Two fermions and an impurity in a one-dimensional trap

Two identical fermions A of mass 4 and an atom B of mass 3 move on a continuous line, each in a harmonic trap with ħ = ω = 1. Pairs repel by gδ(x − x′), with g(AB) = 5. E is the third level of odd parity of the internal motion, without the centre of mass's ½.

Bounds are rounded outwards (lower ones down, upper ones up). Gaps come from the printed numbers.

In mass-scaled coordinates this is a plane oscillator, where a pair of reduced mass μ makes a δ line of strength γ = g√μ: 5√(12/7) = 6.5465 for AB. Each ordering fills a wedge of angle φ, with cos²φ = 2 × (12/7)/4² = 3/14 (62.425°) for AAB and cos²φ = (12/7) × (12/7)/3² = 16/49 (55.150°) for ABA. Free levels are 2, 4, 4, 6, 6, 6, 8, 8, …, and hard cores on all three pairs give 3 + 180°/62.425° in AAB, so 4 ≤ E ≤ 5.884.

In the free states with (2, 1) and (0, 3) quanta along and across AA, √π V = 2 × 6.5465 × [[0.1583, 0.2812], [0.2812, 0.5392]] ≈ [[2.073, 3.682], [3.682, 7.060]], with eigenvalues 0.120 and 9.013, so first order estimates 4 + 9.013/√π = 9.085, beyond even the hard-core value.

Weinstein weakens each line by letting it act on only n Hermite modes. With G their free resolvent, each negative eigenvalue of 1/γ + G(ε) is a level lifted above ε. Take ε = 4.74 and the mode x exp(−x²/2), which leaves 3.24 for the motion across. On one line G = Γ(−1.37)/2Γ(−0.87) = −0.1690. Between lines whose directions differ by θ, √π G = Σⱼ C(2j, j) 4⁻ʲ cos²ʲ⁻¹θ (cos²θ − 2j sin²θ)/(2j + 2 − ε):
AB and the other AB, θ = 180° − 55.150°: −√(16/49) × [−1/2.74 + (25/49)/0.74 − (696/2401)/1.26 − (2080/16807)/3.26 − 0.0482/5.26 + …], so the whole series gives G = −0.0141.
On the normalized difference of the AB modes, 1/γ + G = 0.1528 − 0.1690 + 0.0141 ≈ −0.0021. Of three free levels under 4.74, two can stay, so E ≥ 4.74. At 4.79, 0.019 lifts zero of three, too few.

Rayleigh–Ritz with polynomials in each wedge's polar coordinates gives upper bounds. Gaps are relative to the shift from 4, about 1.58.
n | trial functions | lower | upper | gap | time
1 | hard cores | 4.74 | 5.89 | 73% | 20 ms
2 | hard cores | 5.36 | 5.89 | 34% | 30 ms
4 | 40 | 5.5742 | 5.5813 | 0.45% | 30 ms
8 | 84 | 5.57853 | 5.57893 | 0.025% | 40 ms
16 | 180 | 5.578878 | 5.578925 | 0.0030% | 70 ms
32 | 288 | 5.5789184 | 5.5789249 | 0.00041% | 0.15 s
So 5.5789184 ≤ E ≤ 5.5789249.

The same methods enclose the other low levels of this symmetry.
level | free | bounds (lower at n = 8) | all cores hard
lowest | 2 | [3.639475, 3.639557] | 1 + 180°/62.425° ≈ 3.883 in AAB
second | 4 | [4.078101, 4.078111] | 1 + 180°/55.150° ≈ 4.264 in ABA
fourth | 6 | [6.065925, 6.065959] | 3 + 180°/55.150° ≈ 6.264 in ABA
fifth | 6 | [6.608233, 6.608235] | 1 + 360°/62.425° ≈ 6.767 in AAB
sixth | 6 | [7.5253, 7.5266] | 5 + 180°/62.425° ≈ 7.883 in AAB

Scaling all couplings:
g(AB) | lower at n = 16 | upper
0.5 | 4.4282631 | 4.4282656
2.5 | 5.251252 | 5.251291
10 | 5.758637 | 5.758675
50 | 5.865361 | 5.865383